Local-energy lower bounds in the M = 0⁺ sector of charges −1, −1, +4 with masses 4, 1, 2 in a plane

Particles 1, 2 and 3 have charges −1, −1, +4 and masses 4, 1, 2, and move in a continuous plane, with 1/r potentials. With ħ = 1,
H = p₁²/8 + p₂²/2 + p₃²/4 − 4/r₁ − 4/r₂ + 1/r₁₂,
where r₁ and r₂ are measured from particle 3 and p₃ = −p₁ − p₂.
The M = 0⁺ sector has angular momentum 0 and even parity under reflection. Its continuum starts at E∞ = −128/3, the 1s energy of the pair (1, 3), whose reduced mass is 4/3. Bound the bottom E₁ of its spectrum from below without knowing any higher level, with gaps relative to the binding energy B = E∞ − E₁.

Bounds and the final range are rounded outwards (lower ends down, upper ends up). Gaps come from the printed numbers.

Barta's inequality. Take φ = exp(−S), which needn't be normalizable. Writing ψ = φf gives ⟨H⟩ = ∫ |φ|² Σᵢ|∇ᵢf|²/(2mᵢ) + ⟨Hφ/φ⟩, so E₁ is at least the infimum of the local energy Hφ/φ = V + Σᵢ(ΔᵢS − |∇ᵢS|²)/(2mᵢ). The poles of the potential V cancel if S's slope in each distance is exactly that pair's reduced mass times its attraction, divided by ½ (in a plane), here (4/3) × 4/0.5, (2/3) × 4/0.5 and −0.8 × 1/0.5. That gives S₀ = (32/3)r₁ + (16/3)r₂ − 1.6r₁₂ and, with θᵢ the angle at particle i,
Hφ/φ = −65.6 + (64/15) cos θ₁ + (128/15) cos θ₂ − (256/9) cos θ₃.
This is least on a straight line, since a stationary triangle would need all three cosines' coefficients to share a strict sign. With particle 1, 2 or 3 in the middle it is −808/9, −4424/45 or −1096/45, so E₁ ≥ −4424/45. Dropping the repulsion and p₃² gives −160, which is worse. From above, 126 Hylleraas terms give E₁ ≤ −57.773, which sets the scale B ≈ 15.11.

Cubic corrections. Take S = S₀ + P/(ℓ² + r₁² + r₂²) with ℓ = 0.3, where the cubic P leaves those slopes unchanged wherever two particles meet. Hφ/φ is concave in P, so the best P solves a convex problem. Its terms were dropped one at a time, always the one least missed on a sample of triangles. The table admits them in the reverse order, and gives the best bound so far:
term added | E₁ ≥ | gap/B
r₁₂² | −4424/45 | 2.7
r₁³ | −96.4 | 2.6
r₂³ | −80.6 | 1.5
r₂(r₁² − r₁₂²) | −77.3 | 1.3
[r₁r₂(r₁ + r₂ − r₁₂) + r₁₂(r₁² + r₂²)/2] | −76.7 | 1.3
r₁(r₂² − r₁₂²) | −76.4 | 1.2
r₁₂³ | −73.4 | 1.0
r₁² | −71.8 | 0.93
r₁₂(r₁² − r₂²) | −71.4 | 0.90
r₂² | −71.4 | 0.90
With all the terms, ℓ = 0.05 gives −80.9, ℓ = 0.1 gives −76.3 and ℓ = 0.8 gives −76.1.

Certificates. Clearing denominators turns Hφ/φ − E into a polynomial of degree 11, and its Bernstein coefficients are checked to be nonnegative on boxes of size and shape that cover all triangles, however large. With P's coefficients rounded, which can cost a little,
P = 1.1r₁₂² − 3.8r₁³ − 3.1r₂³ proves E₁ ≥ −81.7;
P = 1.1r₁₂² − 2.9r₁³ − 1.8r₂³ − 0.81r₂(r₁² − r₁₂²) proves E₁ ≥ −78;
P = 0.421r₁² + 1.11r₁₂² − 4.59r₁³ − 2.85r₂³ − 1.75r₁₂³ − 1.97r₁(r₂² − r₁₂²) − 2.35r₂(r₁² − r₁₂²) + 2.94[r₁r₂(r₁ + r₂ − r₁₂) + r₁₂(r₁² + r₂²)/2] proves E₁ ≥ −71.8. On a few triangles, the local energy of S₀ compares as follows with that for the last P, whose three parts use the unrounded slopes:
r₁, r₂, r₁₂ | Hφ/φ for S₀ | S's three slopes | V | terms linear in S | quadratic term | Hφ/φ
0.1, 0.2, 0.1 | −90 | 10.7, 3.60, 0.669 | −50 | 59 | −73 | −64
0.1, 0.2, 0.2 | −64 | 10.4, 3.45, 2.08 | −55.0 | 50.3 | −64.7 | −69.4
0.1, 0.5, 0.4 | −90 | 10.9, 1.53, 2.35 | −45.5 | 46.2 | −54.9 | −54.2
0.2, 0.1, 0.1 | −98 | 8.55, 5.14, 0.614 | −50.0 | 61.3 | −67.6 | −56.3
0.2, 0.3, 0.4 | −48 | 9.10, 2.55, 2.68 | −30.8 | 13.3 | −47.7 | −65.2
0.2, 1, 1 | −60 | 10.9, 1.68, 1.41 | −23 | 22 | −52 | −53
0.5, 0.2, 0.4 | −83 | 5.52, 5.65, 1.94 | −25.5 | 28.1 | −46.8 | −44.2
0.6, 0.8, 1 | −56 | 8.21, 3.08, 1.29 | −11 | 3 | −38 | −46

What holds the cubic bound down at ℓ = 0.3. The dual optimum (uncertified) is a distribution over the triangles where Hφ/φ is least. Each row merges nearby triangles and shows the heaviest:
weight | r₁, r₂, r₁₂
37% | 0.134, 0.188, 0.272
15% | 0.009, 0.144, 0.135 (flat)
14% | 0.0672, 0.0672, ≈ 0 (flat)
10% | infinitely large, as 1.00 : 1.00 : ≈ 0 (flat)
10% | 0.105, ≈ 0, 0.105 (flat)
9% | 0.025, 0.149, 0.124 (flat)
5% | all others

Higher degrees. Take S = S₀ + P/(ℓ² + r₁² + r₂²)ⁿ, with P of degree 2n + 1 and ℓ from a coarse scan:
n | coefficients | ℓ | E₁ ≥ | gap/B | seconds
1 | 10 | 0.3 | −71.4 | 0.90 | 0.9
2 | 40 | 0.2 | −60.31 | 0.17 | 5
3 | 98 | 0.1 | −58.356 | 0.039 | 40
So −58.356 ≤ E₁ ≤ −57.773. The binding energy lies between 15.106 and 15.690.